Classical Heisenberg spins on the hexagonal diamond lattice, with J₁, J₁′, J₂′ and J₃

The infinite hexagonal diamond lattice has sites (1,0,−1), (0,0,0), (0,0,3), (1,0,4), repeated with periods (1,1,0), (−1,2,0) and (0,0,8), with metric R² = 8x² + 8xy + 8y² + z². Each site has a classical unit vector S in three dimensions, and H = Σ J Sᵢ·Sⱼ, counting each pair once, with couplings labelled by symmetry class.

class | R² | example | pairs per site
1 | 9 | (1,0,−1) to (0,0,0), Δz = ±1 | 3/2
1′ | 9 | (0,0,0) to (0,0,3), Δz = ±3 | 1/2
2′ | 24 | (0,0,0) to (1,0,4), Δz = ±4 | 3
3 | 25 | (0,0,−5) to (0,0,0) | 1/2

Bound the ground-state energy per site, E₀, for (J₁, J₁′, J₂′, J₃) = (−8, −8, 2, 3), (8, −7, −1, 2), (3, 1, −1, −1) and (20, 9, 4, 9).

Decimal bounds are rounded outwards (lower ones down, upper ones up). Gaps come from the printed bounds.

The Luttinger–Tisza method relaxes |S| = 1 on every site to ⟨|S|²⟩ = 1 on average. The energy is then a quadratic form in Fourier modes, so E₀ ≥ min λ(k), where λ is the lowest eigenvalue of Λ = ½ Σ J e^(ik·r), summed over the separations r from one sublattice to another. Here k·r = ux + vy + wz, and the sublattices are those of (0,0,0), (0,0,3), (1,0,4) and (1,0,−1). The nonzero upper entries are
Λ₁₂ = Λ₃₄ = (1/2)J₁′ e^(3iw) + (1/2)J₃ e^(−5iw)
Λ₁₃ = Λ₂₄ = (1/2)J₂′(e^(i(u+4w)) + e^(i(u−4w)) + e^(i(−v+4w)) + e^(i(−v−4w)) + e^(i(−u+v+4w)) + e^(i(−u+v−4w)))
Λ₁₄ = (1/2)J₁(e^(i(u−w)) + e^(i(−v−w)) + e^(i(−u+v−w)))
Λ₂₃ = (1/2)J₁(e^(i(u+w)) + e^(i(−v+w)) + e^(i(−u+v+w)))

Symmetric points of the zone, with some exact eigenvalues, are:
k₁ = (0°, 0°, 0°): (3J₁ − J₁′ − 6J₂′ − J₃)/2, (J₁′ + J₃ − 3J₁ − 6J₂′)/2, (6J₂′ − 3J₁ − J₁′ − J₃)/2, (3J₁ + J₁′ + 6J₂′ + J₃)/2
k₂ = (0°, 0°, 22.5°)
k₃ = (120°, 0°, 0°): (−J₁′ − J₃)/2 (×2), (J₁′ + J₃)/2 (×2)
k₄ = (60°, −60°, 0°): (J₁ − J₁′ − 2J₂′ − J₃)/2, (J₁′ + J₃ − J₁ − 2J₂′)/2, (2J₂′ − J₁ − J₁′ − J₃)/2, (J₁ + J₁′ + 2J₂′ + J₃)/2
k₅ = (120°, 0°, 22.5°): (J₁′ − J₃)/2 (×2), (J₃ − J₁′)/2 (×2)
k₆ = (120°, 60°, 22.5°)

For (−8, −8, 2, 3), in terms of each class's mean C = ⟨Sᵢ·Sⱼ⟩, the energy per site is E = −12C₁ − 4C₁′ + 6C₂′ + (3/2)C₃ ≥ −47/2. A squared sum of the spins a, b, c, … of a cluster is never negative, and averaging it over the cluster's symmetry images constrains these means. Brackets give the classes of its pairs. Elaborate squares can do better than simple ones, but are listed only where they match the best bound from λ.
On the triangle a (1,0,−1), b (0,0,0), c (0,0,3) [ab in class 1; bc in 1′; ac in 2′], ⟨|3a − 2b + c|²⟩ = 14 − 12C₁ − 4C₁′ + 6C₂′, so L₁ = 7 − 6C₁ − 2C₁′ + 3C₂′ ≥ 0. So E + 31/2 = 2L₁ + (3/2)(1 + C₃) ≥ 0.
In floating point, λ = −31/2, −13.2004, −5/2, −9/2, −11/2, −6.8007 at the symmetric points. The least found is −31/2, at k₁.
Collinear spins at azimuth k·r + φ on the site at r (one φ for each sublattice), with k = (0°, 0°, 0°), φ = (0°, 180°, 180°, 0°), all at polar angle 90° (as whenever none is given), have C = (1, −1, −1, −1) and E = −31/2. So E₀ = −31/2. Relative to the size of the upper bound, the gaps were 52% (bonds) and 0 (squares). The lower bound used only ⟨|S|²⟩ = 1, so it holds for every mode. The uniform mode has eigenvalue −17/2, so at magnetization M, E ≥ −31/2 + 7M², and a field h ≥ 14, which adds −hM, saturates the spins.

For (8, −7, −1, 2), E = 12C₁ − (7/2)C₁′ − 3C₂′ + C₃ ≥ −39/2.
On the sites of L₁, L₂ = ⟨|a + b − c|²⟩ = 3 + 2C₁ − 2C₁′ − 2C₂′ ≥ 0.
On the triangle a (1,0,−1), b (0,0,0), c (1,0,4) [ab in 1; bc in 2′; ac in 3], ⟨|2a + b + c|²⟩ = 6 + 4C₁ + 2C₂′ + 4C₃, so L₃ = 3 + 2C₁ + C₂′ + 2C₃ ≥ 0. So E + 57/4 = (7/4)L₂ + (1/2)L₃ + (15/2)(1 + C₁) ≥ 0.
Here λ = −25/2, −12.8160, −5/2, −11/2, −9/2, −6.0208 at the symmetric points. The least found is −12.9480, at k = (0°, 0°, 16.8°). A grid of N steps along each reciprocal period misses at most B(2π/N)²/8, where B sums bounds on Λ's second derivatives in those phases. With B = 3259/384, the grids N = 8, 64, 8192 (refined only where needed, in interval arithmetic) each have the least λ = −12.9480, and so prove E₀ ≥ −13.61, −12.959, −12.9481, in 0.2 s.
Coplanar spins with k = (0°, 0°, 16.8°), φ = (0°, −142.5°, 0°, −142.5°) have C = (−0.93544, −0.03664, 0.38752, −0.68835) and E ≤ −12.9479. So −12.9481 ≤ E₀ ≤ −12.9479. The gaps were 51% (bonds), 10% (squares) and 0.0015% (Luttinger–Tisza, all from the grid and rounding).

For (3, 1, −1, −1), E = (9/2)C₁ + (1/2)C₁′ − 3C₂′ − (1/2)C₃ ≥ −17/2.
On the sites of L₃, ⟨|a + 2b − c|²⟩ = 6 + 4C₁ − 4C₂′ − 2C₃, so L₄ = 3 + 2C₁ − 2C₂′ − C₃ ≥ 0. So E + 15/2 = (1/2)L₄ + (7/2)(1 + C₁) + (1/2)(1 + C₁′) + 2(1 − C₂′) ≥ 0.
Here λ = −15/2, −4.6098, 0, −5/2, −1, −1.8028 at the symmetric points. The least found is −15/2, at k₁.
Collinear spins with k = (0°, 0°, 0°), φ = (0°, 180°, 0°, 180°) have C = (−1, −1, 1, −1) and E = −15/2. So E₀ = −15/2. The gaps were 13% (bonds) and 0 (squares).

For (20, 9, 4, 9), E = 30C₁ + (9/2)C₁′ + 12C₂′ + (9/2)C₃ ≥ −51.
On a (1,0,−1), b (0,0,0), c (0,0,3), d (1,0,4) [ab, cd in 1; bc in 1′; ac, bd in 2′; ad in 3], ⟨|a + b + c + d|²⟩ = 4 + 4C₁ + 2C₁′ + 4C₂′ + 2C₃, so L₅ = 2 + 2C₁ + C₁′ + 2C₂′ + C₃ ≥ 0. So E + 33 = (9/2)L₅ + 21(1 + C₁) + 3(1 + C₂′) ≥ 0.
Here λ = −33, −30, −9, −15, 0, −10 at the symmetric points. The least found is −33, at k₁.
Collinear spins with k = (0°, 0°, 0°), φ = (0°, 0°, 180°, 180°) have C = (−1, 1, −1, 1) and E = −33. So E₀ = −33. The gaps were 55% (bonds) and 0 (squares).